Certifying the spin gap of an acyclic C₁₁H₁₃ radical in the Hubbard model

The molecule is C₁₁H₁₃, with the SMILES [CH2]C(=C)C=CC(=C)C(=C)C=C. Its 11 carbons, numbered in that order, have one π orbital each, and the 10 bonds are 1–2–3, 4–5–6–7, 8–9, 10–11, 2–4, 6–8 and 8–10. The Hamiltonian is H = −t Σ hᵢⱼ + U Σ nᵢ↑nᵢ↓, where hᵢⱼ = Σσ (c†ᵢσ cⱼσ + h.c.) hops along a bond. Here t = 1 and U = 6, so energies are in units of t.

For 11 π electrons in this finite lattice model, E(S) is the lowest energy with total spin S. Which spin lies lowest, and by how much?

Bounds are rounded outwards (lower ones down, upper ones up). Gaps and percentages come from the rounded numbers.

The Hückel levels are ±2.136, ±1.802, ±1.247, ±0.662, ±0.445 and 0, so 11 free electrons leave an open shell, with one in the orbital at 0. That level is spanned by |1⟩ − |3⟩. Atoms 1, 3, 4, 6, 9 and 10 form one sublattice, against five in the other, so Lieb's theorem gives S = 1/2, but not the size of the gap. The table has the first four of the six possible spins.

S | multiplets | free electrons | E(S) ≤ (Lanczos vector)
1/2 | 104,544 | −12.58 | −4.204
3/2 | 81,675 | −11.69 | −3.922
5/2 | 24,200 | −10.37 | −3.507
7/2 | 2,904 | −7.88 | −2.679

The trial states suggest Δ = E(3/2) − E(1/2) ≈ 0.282, but a positive lower bound on Δ needs a lower bound on E(3/2) above −4.204. We minimize ⟨H⟩ over moments for which ⟨A†B⟩ is a positive semidefinite matrix, and verify the dual solution in interval arithmetic. The sector enters as ⟨A†Z⟩ = 0 for Z = Σnᵢ − 11 and the total Sᶻ − S and S⁺, which annihilate a multiplet's top state. Moments are averaged over particle–hole conjugation and the symmetry (1↔3). Rung 0 draws A and B from 1, cᵢσ, nᵢ, nᵢ↑nᵢ↓, cᵢ↑cᵢ↓ and the spins Sᵢ, and each later rung adds a family, all together with adjoints, spin-rotated images and i ↔ j.

rung | added | moments | seconds | E(1/2) ≥ | E(3/2) ≥ | Δ ≥ | Δ ≤
0 | – | 387 and 387 | 0.4 | −12.584 | −11.694 | −7.490 | 8.662
1 | nᵢ↓cᵢ↑ on the 11 atoms | 524 and 524 | 0.7 | −5.135 | −4.747 | −0.543 | 1.213
2 | Sᶻᵢcⱼ↑ + S⁻ᵢcⱼ↓ on the 10 bonds | 974 and 974 | 2.4 | −4.549 | −4.272 | −0.068 | 0.627
3 | Sᶻᵢcₖ↑ + S⁻ᵢcₖ↓ on the 12 pairs i, k two bonds apart | 1848 and 1848 | 12 | −4.326 | −4.133 | 0.071 | 0.404
4 | c†ᵢσ cⱼσ′ and cᵢσ cⱼσ′ on the 10 bonds | 2377 and 2377 | 25 | −4.324 | −4.128 | 0.076 | 0.402
5 | nᵢcⱼ↑ on the 10 bonds | 3252 and 3252 | 50 | −4.316 | −4.112 | 0.092 | 0.394
6 | S⁺ᵢcⱼ↓ on the 10 bonds | 4370 and 4370 | 135 | −4.311 | −4.092 | 0.112 | 0.389

Rung 3 is the first to prove Δ > 0, and the last bracket is 98% as wide as the expected gap. For the other spins, rung 2 without the condition on S⁺ gives E(S) ≥ −3.742 for all S ≥ 5/2. So the ground state is a doublet, and these bounds put every other spin at least 0.112 higher. The differences of each rung's two lower bounds, 0.388, 0.277, 0.193, 0.196, 0.204 and 0.219 from rung 1 on, are only estimates. At rung 3, a rotation-invariant mixture with only ⟨S²⟩ ≥ 15/4 has 911 moments and gives E(3/2) ≥ −4.316, a loss of 0.183. Keeping Sᶻ = 3/2 but dropping the condition on S⁺ gives −4.135, a loss of 0.002.

Some uncertified moments at rung 6, beside the symmetry-averaged trial states', are:

moment | S = 1/2, optimum | S = 1/2, trial | S = 3/2, optimum | S = 3/2, trial
⟨Sᶻ₁⟩ | 0.289 | 0.318 | 0.351 | 0.373
⟨Sᶻ₂⟩ | −0.108 | −0.133 | −0.115 | −0.165
⟨Sᶻ₄⟩ | 0.074 | 0.080 | 0.156 | 0.249
⟨Sᶻ₅⟩ | −0.058 | −0.069 | 0.026 | 0.033
⟨Sᶻ₆⟩ | 0.026 | 0.033 | 0.019 | 0.028
⟨Sᶻ₇⟩ | −0.030 | −0.049 | 0.308 | 0.358
⟨Sᶻ₈⟩ | −0.012 | −0.016 | 0.020 | 0.006
⟨Sᶻ₉⟩ | 0.028 | 0.021 | 0.254 | 0.183
⟨h₁₂⟩ | 0.765 | 0.787 | 0.725 | 0.740
⟨h₂₄⟩ | 0.623 | 0.537 | 0.696 | 0.661
⟨h₄₅⟩ | 0.970 | 0.971 | 0.811 | 0.649
⟨h₅₆⟩ | 0.649 | 0.557 | 0.769 | 0.790
⟨h₆₇⟩ | 0.906 | 0.967 | 0.666 | 0.580
⟨h₆₈⟩ | 0.580 | 0.510 | 0.675 | 0.630
⟨h₈₉⟩ | 0.950 | 0.981 | 0.735 | 0.802
⟨h₈,₁₀⟩ | 0.577 | 0.530 | 0.682 | 0.581
electrons per orbital at −0.662 | 1.463 | 1.454 | 1.358 | 1.350
electrons per orbital at −0.445 | 1.352 | 1.373 | 1.170 | 1.144
electrons per orbital at 0.000 | 1.000 | 1.000 | 1.000 | 1.000
electrons per orbital at 0.445 | 0.648 | 0.627 | 0.830 | 0.856
electrons per orbital at 0.662 | 0.537 | 0.546 | 0.642 | 0.650

For other values of U the first rungs give these lower bounds on Δ.

U | E(1/2) ≤ | E(3/2) ≤ | difference | rung 1 | rung 2 | rung 3 | rung 4
1 | −10.208 | −9.509 | 0.699 | 0.483 | 0.596 | 0.624 | 0.632
2 | −8.311 | −7.750 | 0.561 | 0.085 | 0.349 | 0.397 | 0.412
4 | −5.716 | −5.332 | 0.384 | −0.398 | 0.052 | 0.153 | 0.163
8 | −3.282 | −3.062 | 0.220 | −0.543 | −0.105 | 0.045 | 0.049
16 | −1.711 | −1.597 | 0.114 | −0.371 | −0.091 | 0.028 | 0.029